3-state Potts model on the centred square lattice, with J₁, J₂, J₂′ and J₃′

The infinite centred square lattice consists of the integer points (x, y), of type A where x + y is even and B where it is odd, with metric R² = x² + y². Each site has one of 3 colours s, and H = Σ J δ(sᵢ, sⱼ), counting each pair once, with couplings labelled by symmetry class.

class | R² | example | pairs per site
1 | 1 | (0,0) to (1,0), A–B | 2
2 | 2 | (0,0) to (1,1), A–A | 1
2′ | 2 | (1,0) to (0,1), B–B | 1
3′ | 4 | (−1,0) to (1,0), B–B | 1

Bound the ground-state energy per site, E₀, for (J₁, J₂, J₂′, J₃′) = (−6, 3, 3, 2), (6, 3, 5, 1), (4, 3, 1, 1) and (3, 2, 2, 1).

With spatial averages P = ⟨δ(sᵢ, sⱼ)⟩, the energy per site is E = 2J₁P₁ + J₂P₂ + J₂′P₂′ + J₃′P₃′. An inequality that holds in every state of a small cluster can be averaged over all the cluster's symmetry images. That makes it a linear constraint on these moments in any configuration, periodic or not. Below, a, b, c, … are the values on a cluster's sites, in order, and brackets give the classes of their pairs. Each step adds a constraint that the last optimum violates, and minimizes E again. The steps were picked from a wider search, with the final certificate known.

For (−6, 3, 3, 2), E = −12P₁ + 3P₂ + 3P₂′ + 2P₃′. Term by term, E ≥ −12 at the moments (P₁, P₂, P₂′, P₃′) = (1, 0, 0, 0).
On the right triangle a (0,0), b (1,0), c (0,1) [ab, ac in class 1; bc in 2′], weights −1, 1, 1 give ⟨Σ N²⟩ = 3 − 4P₁ + 2P₂′ ≥ 1, or L₁ = 1 − 2P₁ + P₂′ ≥ 0. Here N is the total weight of the sites of one colour, and 3 integers with a given sum have the least Σ N² when as equal as possible. It was −1 at the last optimum; now linear programming gives E ≥ −9 at (1, 0, 1, 0).
On the right triangle a (0,0), b (1,0), c (1,1) [ab, bc in 1; ac in 2], weights 1, −1, 1 give ⟨Σ N²⟩ = 3 − 4P₁ + 2P₂ ≥ 1, or L₂ = 1 − 2P₁ + P₂ ≥ 0. It was −1; now E ≥ −6 at (1, 1, 1, 0).
On (−1,0), (0,0), (1,0) [ab, bc in 1; ac in 3′], weights 1, −1, 1 give ⟨Σ N²⟩ = 3 − 4P₁ + 2P₃′ ≥ 1, or L₃ = 1 − 2P₁ + P₃′ ≥ 0. It was −1, but (1/2, 0, 0, 0) still reaches −6.
On a (−1,0), b (0,0), c (1,0), d (0,1) [ab, bc, bd in 1; ad, cd in 2′; ac in 3′], weights 1, −1, 1, 1 give ⟨Σ N²⟩ = 4 − 6P₁ + 4P₂′ + 2P₃′ ≥ 1+1, or L₄ = 1 − 3P₁ + 2P₂′ + P₃′ ≥ 0. It was −1/2; now E ≥ −16/3 at (2/3, 1/3, 1/3, 1/3).
On the centred square a (0,−1), b (−1,0), c (0,0), d (1,0), e (0,1) [ac, bc, cd, ce in 1; ab, ad, be, de in 2′; ae, bd in 3′], weights 1, 1, −2, 1, 1 give ⟨Σ N²⟩ = 8 − 16P₁ + 8P₂′ + 4P₃′ ≥ 1+1, or L₅ = 3 − 8P₁ + 4P₂′ + 2P₃′ ≥ 0. It was −1/3; now E ≥ −21/4 at (1/2, 0, 1/4, 0).
On a (−1,0), b (0,0), c (1,0), d (0,1), e (1,1), with [ab] for δ(a, b), add these lines, whose means follow the arrows:
  −([ce] + [de]) − 2([ab] + [bc] + [bd]) → −8P₁
  2[be] → 2P₂
  2[ad] + [cd] → 3P₂′
  2[ac] → 2P₃′
Over 3⁵ states the least sum is −3, so L₆ = 3 − 8P₁ + 2P₂ + 3P₂′ + 2P₃′ ≥ 0. It was −1/4; now E ≥ −31/6 at (7/12, 1/6, 1/3, 1/6).
On a (−1,0), b (0,0), c (1,0), d (0,2) [ab, bc in 1; bd in a further class 3, with R² = 4; ac in 3′; ad, cd in a further class 4, with R² = 5], weights 1, −1, 1, 1 give ⟨Σ N²⟩ = 4 − 4P₁ + 2P₃′ − 2P₃ + 4P₄ ≥ 1+1, or 1 − 2P₁ + P₃′ − P₃ + 2P₄ ≥ 0. On a (0,0), b (1,0), c (2,0), d (0,1), e (1,1), f (2,1) [ab, ad, bc, be, cf, de, ef in 1; ae, ce in 2; bd, bf in 2′; ac in 3; df in 3′; af, cd in 4], weights 1, −1, 1, −1, 2, −1 give ⟨Σ N²⟩ = 9 − 20P₁ + 8P₂ + 4P₂′ + 2P₃′ + 2P₃ − 4P₄ ≥ 1, or 4 − 10P₁ + 4P₂ + 2P₂′ + P₃′ + P₃ − 2P₄ ≥ 0. Adding these two cancels P₃ and P₄ and leaves L₇ = 5 − 12P₁ + 4P₂ + 2P₂′ + 2P₃′ ≥ 0. It was −1/3; now E ≥ −5 at (3/4, 1/2, 1/2, 1/2).
The certificate is E + 5 = L₂ + (1/2)L₅ + (1/2)L₇, in which no term is negative. From above, a search of periodic cells suggests colour 1 where y ≡ 0 mod 3; colour 2 for 1; otherwise colour 3 (6-site cell). Per cell 6 of 12, 0 of 6, 0 of 6 and 3 of 6 pairs are alike, and the moments are (1/2, 0, 0, 1/2), so E₀ = −5.
Relative to the ordering energy (a uniformly random configuration’s energy minus this one’s), −4/3 + 5 = 11/3, the gap went 191%, 109%, 27%, 27%, 9.1%, 6.8%, 4.5%, 0, and dropping one constraint reopens it to 2.3% (L₅) or 4.5% (L₇). Dropping just L₂ costs nothing. The simpler choice of colour 1 everywhere has moments (1, 1, 1, 1), so the certificate's nonzero terms are L₅ = 1 and L₇ = 1, and it lies (1/2)·1 + (1/2)·1 = 1 above the lower bound.

For (6, 3, 5, 1), E = 12P₁ + 3P₂ + 5P₂′ + P₃′. With L₁ to L₇, E ≥ 0 at (0, 0, 0, 0).
On the square a (0,0), b (1,0), c (0,1), d (1,1) [ab, ac, bd, cd in 1; ad in 2; bc in 2′], unit weights give ⟨Σ N²⟩ = 4 + 8P₁ + 2P₂ + 2P₂′ ≥ 4+1+1, or L₈ = −1 + 4P₁ + P₂ + P₂′ ≥ 0. It was −1; now E ≥ 3 at (0, 1, 0, 0).
On the square a (0,−1), b (−1,0), c (1,0), d (0,1) [ab, ac, bd, cd in 2′; ad, bc in 3′], unit weights give ⟨Σ N²⟩ = 4 + 8P₂′ + 4P₃′ ≥ 4+1+1, or L₉ = −1 + 4P₂′ + 2P₃′ ≥ 0. It was −1; now E ≥ 7/2 at (0, 3/4, 1/4, 0).
The certificate is E − 7/2 = 3L₈ + (1/2)L₉. Take colour 1 where 3x + y ≡ 0, 1 mod 6; colour 2 for 4, 5; otherwise colour 3 (6-site cell). Per cell 3 of 12, 0 of 6, 0 of 6 and 3 of 6 pairs are alike, and the moments are (1/4, 0, 0, 1/2), so E₀ = 7/2.
Relative to the ordering energy, 7 − 7/2 = 7/2, the gap went 100%, 14%, 0, and dropping one constraint reopens it to 86% (L₈) or 14% (L₉). The simpler choice of colour 1 at (1,0); colour 2 at (0,1); otherwise colour 3, with periods (2,0), (0,2) (4-site √2×√2 cell) has moments (0, 1, 0, 1), so the certificate's nonzero term is L₉ = 1, and it lies (1/2)·1 = 1/2 above the lower bound.

For (4, 3, 1, 1), E = 8P₁ + 3P₂ + P₂′ + P₃′. With L₁ to L₉, E ≥ 1 at (0, 0, 1, 0).
On (−1,0), (1,0), (0,1) [ac, bc in 2′; ab in 3′], weights 1, 1, −1 give ⟨Σ N²⟩ = 3 − 4P₂′ + 2P₃′ ≥ 1, or L₁₀ = 1 − 2P₂′ + P₃′ ≥ 0. It was −1; now E ≥ 3/2 at (1/8, 0, 1/2, 0).
On a (−1,0), b (0,0), c (1,0), d (0,2) [ab, bc in 1; bd in 3; ac in 3′; ad, cd in 4], weights 1, 1, 1, −1 give ⟨Σ N²⟩ = 4 + 4P₁ + 2P₃′ − 2P₃ − 4P₄ ≥ 1+1, or 1 + 2P₁ + P₃′ − P₃ − 2P₄ ≥ 0. On a (0,0), b (1,0), c (2,0), d (0,1), e (1,1), f (2,1) [ab, ad, bc, be, cf, de, ef in 1; ae, ce in 2; bd, bf in 2′; ac in 3; df in 3′; af, cd in 4], weights 1, 1, 1, 1, 2, 1 give ⟨Σ N²⟩ = 9 + 20P₁ + 8P₂ + 4P₂′ + 2P₃′ + 2P₃ + 4P₄ ≥ 9+4+4, or −4 + 10P₁ + 4P₂ + 2P₂′ + P₃′ + P₃ + 2P₄ ≥ 0. Adding these two cancels P₃ and P₄ and leaves L₁₁ = −3 + 12P₁ + 4P₂ + 2P₂′ + 2P₃′ ≥ 0. It was −1/2; now E ≥ 5/3 at (1/12, 0, 2/3, 1/3).
On a (−1,0), b (0,0), c (1,0), d (1,1) [ab, bc, cd in 1; bd in 2; ac in 3′; ad in 4], unit weights give ⟨Σ N²⟩ = 4 + 6P₁ + 2P₂ + 2P₃′ + 2P₄ ≥ 4+1+1, or −1 + 3P₁ + P₂ + P₃′ + P₄ ≥ 0. On the centred square a (1,−1), b (0,0), c (1,0), d (2,0), e (1,1) [ac, bc, cd, ce in 1; ab, ad, be, de in 2; ae, bd in 3], unit weights give ⟨Σ N²⟩ = 5 + 8P₁ + 8P₂ + 4P₃ ≥ 4+4+1, or −1 + 2P₁ + 2P₂ + P₃ ≥ 0. On a (0,−1), b (0,0), c (1,0), d (2,0), e (0,1) [ab, bc, be, cd in 1; ac, ce in 2′; bd in 3; ae in 3′; ad, de in 4], weights 1, 1, −1, −1, 1 give ⟨Σ N²⟩ = 5 + 4P₁ − 4P₂′ + 2P₃′ − 2P₃ − 4P₄ ≥ 1, or 2 + 2P₁ − 2P₂′ + P₃′ − P₃ − 2P₄ ≥ 0. Adding these three with weights 2, 1 and 1 cancels P₃ and P₄ and leaves L₁₂ = −1 + 10P₁ + 4P₂ − 2P₂′ + 3P₃′ ≥ 0. It was −1/2; now E ≥ 7/4 at (1/8, 0, 1/2, 1/4).
The certificate is E − 7/4 = (5/6)L₈ + (1/4)L₁₁ + (1/6)L₁₂ + (1/2)P₂. Take colour 1 at (0,0), (2,0), (0,2), (2,2); colour 2 at (1,0), (1,1), (3,1), (3,2), (0,3), (2,3); otherwise colour 3, with periods (4,0), (0,4) (16-site 2√2×2√2 cell). Per cell 4 of 32, 0 of 16, 8 of 16 and 4 of 16 pairs are alike, which matches the optimum, so E₀ = 7/4.
Relative to the ordering energy, 13/3 − 7/4 = 31/12, the gap went 29%, 9.7%, 3.2%, 0, and dropping one constraint reopens it to 9.7% (L₈), 3.2% (L₁₁) or 3.2% (L₁₂). For general couplings the multipliers are (5J₁ − 4J₂′ − 11J₃′)/6 on L₈, (2J₂′ + 3J₃′ − J₁)/4 on L₁₁, (J₁ − 2J₂′ − J₃′)/6 on L₁₂ and (2J₂ − J₁ − J₃′)/2 on P₂. Varying J₃′ alone, the proof holds for 2/3 ≤ J₃′ ≤ 16/11. Below 2/3 the structure is beaten by colour 1 at (0,0); colour 2 at (1,1); otherwise colour 3, with periods (2,0), (0,2) (4-site √2×√2 cell), with moments (0, 0, 1, 1).

For (3, 2, 2, 1), E = 6P₁ + 2P₂ + 2P₂′ + P₃′. With L₁ to L₁₂, E ≥ 17/10 at (1/5, 0, 1/5, 1/10).
On the sites of L₅, unit weights give ⟨Σ N²⟩ = 5 + 8P₁ + 8P₂′ + 4P₃′ ≥ 4+4+1, or L₁₃ = −1 + 2P₁ + 2P₂′ + P₃′ ≥ 0. It was −1/10; now E ≥ 7/4 at (3/16, 0, 1/4, 1/8).
On a (0,−1), b (1,−1), c (0,0), d (1,0), e (2,0), f (0,1), g (1,1), k (2,1), add:
  [ab] + [ac] + [bd] + [cd] + [cf] + [de] + [dg] + [ek] + [fg] + [gk] → 10P₁
  [bc] + [be] + [eg] → 3P₂
  [ad] + [df] + [dk] → 3P₂′
  [af] + [fk] → 2P₃′
Over 3⁸ states the least sum is 3, so L₁₄ = −3 + 10P₁ + 3P₂ + 3P₂′ + 2P₃′ ≥ 0. It was −1/8; now E ≥ 9/5 at (1/5, 0, 1/5, 1/5).
On a (0,−1), b (1,−1), c (−1,0), d (0,0), e (1,0), f (2,0), g (−1,1), k (0,1), l (1,1), m (2,1), o (0,2), p (1,2), add:
  5([ad] + [cd] + [de] + [dk] + [el] + [kl] + [lm] + [lp]) + [ab] + [be] + [cg] + [ef] + [fm] + [gk] + [ko] + [op] → 48P₁
  3([bd] + [dg] + [dl] + [fl] + [lo]) + [bf] + [go] → 17P₂
  5[ek] + 3([ac] + [ae] + [ck] + [em] + [kp] + [mp]) → 23P₂′
  3([ak] + [ce] + [ep] + [km]) → 12P₃′
  [ag] + [bc] + [fp] + [mo] − ([af] + [bm] + [co] + [gp]) → 0, in class 4
Over 3¹² states the least sum is 17, so L₁₅ = −17 + 48P₁ + 17P₂ + 23P₂′ + 12P₃′ ≥ 0. It was −2/5; now E ≥ 29/16 at (3/16, 0, 1/4, 3/16).
On a cluster of 11 sites, optimized weights (not listed), checked on all 3¹¹ states, give L₁₆ = −21 + 75P₁ + 28P₂ + 18P₂′ + 12P₃′ ≥ 0. It was −3/16; now E ≥ 209/115 at (21/115, 3/115, 28/115, 21/115).
The certificate is E − 209/115 = (13/46)L₈ + (19/230)L₁₄ + (1/23)L₁₅ + (3/115)L₁₆. Take colour 1 at (0,0), (1,0), (2,1), (0,2), (2,3); colour 2 at (2,0), (0,1), (2,2), (3,2), (0,3); otherwise colour 3, with periods (4,0), (0,4) (16-site 2√2×2√2 cell). Per cell 6 of 32, 0 of 16, 4 of 16 and 4 of 16 pairs are alike, and the moments are (3/16, 0, 1/4, 1/4), so 209/115 ≤ E₀ ≤ 15/8. The gap, (19/230)·(1/8) + (1/23)·(3/4) + (3/115)·(9/16) = 53/920, comes from L₁₄ = 1/8, L₁₅ = 3/4 and L₁₆ = 9/16. The search did not close it.
Relative to the ordering energy, 11/3 − 15/8 = 43/24, the gap went 9.8%, 7.0%, 4.2%, 3.5%, 3.2%, and dropping one constraint widens it to 12% (L₈), 3.4% (L₁₄), 4.2% (L₁₅) or 3.5% (L₁₆). The simpler choice of colour 1 where x − y ≡ 0 mod 3; colour 2 for 2; otherwise colour 3 (6-site cell) has moments (0, 1/2, 1/2, 0), so the certificate's nonzero terms are L₁₅ = 3 and L₁₆ = 2, and it lies (1/23)·3 + (3/115)·2 = 21/115 above the lower bound.

The searches whose results were kept took 2 s.